Quantum Max Cut on a closed ladder of 4 rungs with crossed diagonals

On 8 qubits, hᵢⱼ = (1 − SWAPᵢⱼ)/2 projects on a singlet. Bound the top eigenvalue λ of Σ hᵢⱼ over the 20 edges 1–2, 1–4, 1–5, 1–6, 1–8, 2–3, 2–5, 2–6, 2–7, 3–4, 3–6, 3–7, 3–8, 4–5, 4–7, 4–8, 5–6, 5–8, 6–7, 7–8.

Bounds are rounded outwards (lower ones down, upper ones up). Percentages come from the printed bounds, and the share of λ that the matching achieves is rounded down.

Any state's score bounds λ from below. A maximum cut, {1,3,5,7} | {2,4,6,8}, misses 1–5, 2–6, 3–7, 4–8, and scores 16/2 as a product state. Singlets on the matching 1–8, 2–7, 3–4, 5–6 leave 1/4 on the other edges, and score 4 + 16/4 = 8.

From above, a star of d edges has Σh ≤ (d+1)/2, so the positive parts of 2⟨h⟩ − 1 form a fractional matching. Its dual, yᵢ + yⱼ ≥ 1 with y = 1/2 on every vertex, gives λ ≤ (20 + 4)/2 = 12.

Squares of Hermitian operators are nonnegative, and expand by h² = h and {hᵢⱼ, hᵢₖ} = (hᵢⱼ + hᵢₖ − hⱼₖ)/2. Images are under the 128 symmetries generated by (1 2)(3 4)(5 6)(7 8), (4 8) and (1 4 3 2)(5 8 7 6).
  (5 − 2(h₁₂ + h₁₄ + h₁₆ + h₁₈) − 3h₁₅)² = 25 − 7(h₁₂ + h₁₄ + h₁₆ + h₁₈) − 9h₁₅ − 2(h₂₄ + h₂₆ + h₂₈ + h₄₆ + h₄₈ + h₆₈) − 3(h₂₅ + h₄₅ + h₅₆ + h₅₈), weight 1, 8 images
The weighted sum is ≥ 0, with constant 8×25 = 200. Dropping non-edges, each coefficient of −h should reach 20:
  16 edges like 1–2: 2×7 + 2×3 = 20
  1–5, 2–6, 3–7, 4–8: 2×9 + 4×2 = 26
So λ ≤ 200/20 = 10.

An eigenstate of total spin 0 attains this, so λ = 10 exactly, and the stars are 20% off. At level k of a hierarchy, a semidefinite program finds the best sum of squares of degree-k polynomials in Paulis or swaps:
  Pauli level 1 (3 moments): λ ≤ 14.0001, 40% off
  swap level 1 (13 moments): λ ≤ 10.00001, <0.001% off

Total spin 4 scores 0. For each lower total spin S, the top eigenvalue, and its bound from swap level 1 with ⟨hS²⟩ = S(S+1)⟨h⟩ imposed:
  S = 3, irrep [7,1], dimension 8 − 1 = 7: 4; bound 4.001
  S = 2, irrep [6,2], dimension 28 − 8 = 20: 7; bound 7.001
  S = 1, irrep [5,3], dimension 56 − 28 = 28: 9; bound 9.001
  S = 0, irrep [4,4], dimension 70 − 56 = 14: 10; bound 10.001
Only S = 0 has a bound reaching λ.

By the printed squares alone, the matching achieves 8/10 ≥ 80.0% of λ.